Ground-state bootstrap of three coupled Kerr oscillators with two-photon driving

Bosonic modes a, b and c have, with no cut-off on the number of quanta,
  H = a†²a² + a†a + b†²b² + b†b + c†²c² − c†c + 0.5(c†² + c²) + (a†b† + ab) − (a†b†c + c†ab).
Bound its lowest eigenvalue E₀ on both sides.

Bounds, including derived ones, are rounded outwards (lower ones down, upper ones up). Widths and growth factors come from the printed numbers.

H conserves a†a − b†b. Means are taken in a ground state, averaged over all phase rotations that fix H, (a, b) → (b, a) and complex conjugation, so they are real. The equations of motion are
  [a, H] = 2a†a² − b†c + a + b†
  [b, H] = 2b†b² − a†c + a† + b
  [c, H] = 2c†c² − ab + c† − c
Stationarity, ⟨[O, H]⟩ = 0, gives
  O = c: 2⟨c†c²⟩ − ⟨ab⟩ = 0
  O = ab: 2⟨a†a²b⟩ + 2⟨b†ab²⟩ − ⟨a†ac⟩ − ⟨b†bc⟩ + ⟨a†a⟩ + 2⟨ab⟩ + ⟨b†b⟩ − ⟨c⟩ + 1 = 0
  O = c²: 4⟨c†c³⟩ − 2⟨abc⟩ + 2⟨c†c⟩ + 1 = 0
  O = c†ab: 2⟨a†c†a²b⟩ + 2⟨b†c†ab²⟩ − 2⟨c†²abc⟩ + ⟨a†b†ab⟩ − ⟨a†c†ac⟩ − ⟨b†c†bc⟩ + ⟨a†ac⟩ − ⟨abc⟩ + 3⟨c†ab⟩ + ⟨b†bc⟩ − ⟨c†c⟩ + ⟨c⟩ = 0
No operator lowers the ground energy, so ⟨O†[H, O]⟩ ≥ 0:
  O = a: −2⟨a†²a²⟩ + ⟨c†ab⟩ − ⟨a†a⟩ − ⟨ab⟩ ≥ 0
  O = a†: 2⟨a†²a²⟩ − ⟨c†ab⟩ + 5⟨a†a⟩ + ⟨ab⟩ + 1 ≥ 0
  O = c: −2⟨c†²c²⟩ + ⟨c†ab⟩ − ⟨c²⟩ + ⟨c†c⟩ ≥ 0
  O = c†: 2⟨c†²c²⟩ − ⟨c†ab⟩ + ⟨c²⟩ + 3⟨c†c⟩ − 1 ≥ 0
  O = a†a: ⟨c†ab⟩ − ⟨ab⟩ ≥ 0
  O = a†b: 2⟨a†²b†a²b⟩ − 2⟨a†b†²ab²⟩ + ⟨a†c†a²b⟩ − ⟨b†c†ab²⟩ − ⟨a†a²b⟩ + 4⟨a†b†ab⟩ + ⟨b†ab²⟩ − 2⟨b†²b²⟩ + 2⟨c†ab⟩ − 2⟨ab⟩ ≥ 0

For a short certificate, H equals −3.2 + Σ v†Gv, where the positive pivots of G's Gaussian elimination show that it is a sum of squares:
  v = (c², ab, c†c, c, c†, 1), G = [0.4082, 0, 0, 0.1766, 0, 0.4884; 0, 1.995, 0, −1, 0, 1; 0, 0, 0.5918, −0.13328, −0.04332, −1.105; 0.1766, −1, −0.13328, 0.612504, 0.0116, −0.0391; 0, 0, −0.04332, 0.0116, 0.005696, 0.08242; 0.4884, 1, −1.105, −0.0391, 0.08242, 3.194304], pivots ≈ 0.41, 2.0, 0.59, 0.0048, 0.0018, 0.044
    v†Gv = 1.995a†b†ab + c†²c² − (a†b†c + c†ab) + (a†b† + ab) + 0.5(c†² + c²) − c†c + 3.2
  v = (b†b, a†a), G = [1, −0.9975; −0.9975, 1], pivots ≈ 1.0, 0.0050
    v†Gv = a†²a² − 1.995a†b†ab + b†²b² + a†a + b†b
So E₀ ≥ −3.2.

By themselves, squares O†O with O above degree 2 add nothing, since their leading terms can't cancel. They count in the rows that impose both ⟨O†O⟩ ≥ 0 and ⟨O†[H, O]⟩ ≥ 0. The table has the least and greatest ⟨H⟩ that the constraints allow, for all O up to a degree, from exactly checked semidefinite duals. The width between them is relative to 1.54, the best upper bound's gain over the best coherent state, whose energy is about −1.104.

constraints | free moments | lower | upper | width | seconds
squares only | 22 | −2.82 | none | — | 0.06
both, degree 2 | 34 | −2.82 | −0.65 | 1.4 | 0.1
both, degree 3 | 88 | −2.684 | −2.09 | 0.39 | 1
both, degree 4 | 176 | −2.6475077 | −2.625 | 0.015 | 16

A trial state with 18 oscillator states a mode gives E₀ ≤ −2.6475031. With constraints left out at degree 3, each bound's distance from the opposite end of the best interval, [−2.6475077, −2.6475031], grows by the factor in brackets:

restriction | lower | upper
O above degree 2 only annihilates | −2.79 (×3.9) | −1.33 (×2.4)
O above degree 2 has at most one creation operator | −2.723 (×2.1) | −1.63 (×1.8)
no O above degree 2 mixes modes | −2.77 (×3.4) | −1.00 (×3.0)
⟨O†[H, O]⟩ ≥ 0 only to degree 2, stationarity kept | −2.692 (×1.2) | −1.76 (×1.6)
⟨O†O⟩ only to degree 2 | −2.81 (×4.5) | −1.33 (×2.4)

With ⟨H⟩ at most the trial state's energy, the constraints bound other means, beside uncertified values.

mean of | certified at degree 3 | an optimum with squares only
a†a | [0.538, 0.633] | 0.70
c†c | [1.34, 1.49] | 1.52
a†²a² | [0.170, 0.210] | 0.12
a†b† + ab | [−1.56, −1.37] | −1.39
a†b†ab | [0.71, 0.84] | 0.82

The best coherent state, rounded to a = 0.5 + 0.1i, b = −0.3 + 0.4i and c = −0.1 + i, gives E₀ ≤ −1.097. On the Fock states |0, 0, 1⟩, |0, 0, 2⟩, |1, 1, 1⟩, |1, 1, 2⟩, |2, 2, 1⟩,
  H = [−1, 0, 1, 0, 0; 0, 0, −√2, 1, 0; 1, −√2, 1, 0, 2; 0, 1, 0, 2, −2√2; 0, 0, 2, −2√2, 7],
and the vector (−0.96, 0.94, 1, −0.5, −0.38) gives E₀ ≤ −2.03. The ratio ⟨a†²a²⟩/⟨a†a⟩² is in [0.42, 0.73], so the number distribution is narrower than Poisson's. The covariance of a†a and b†b is positive, in [0.30, 0.56].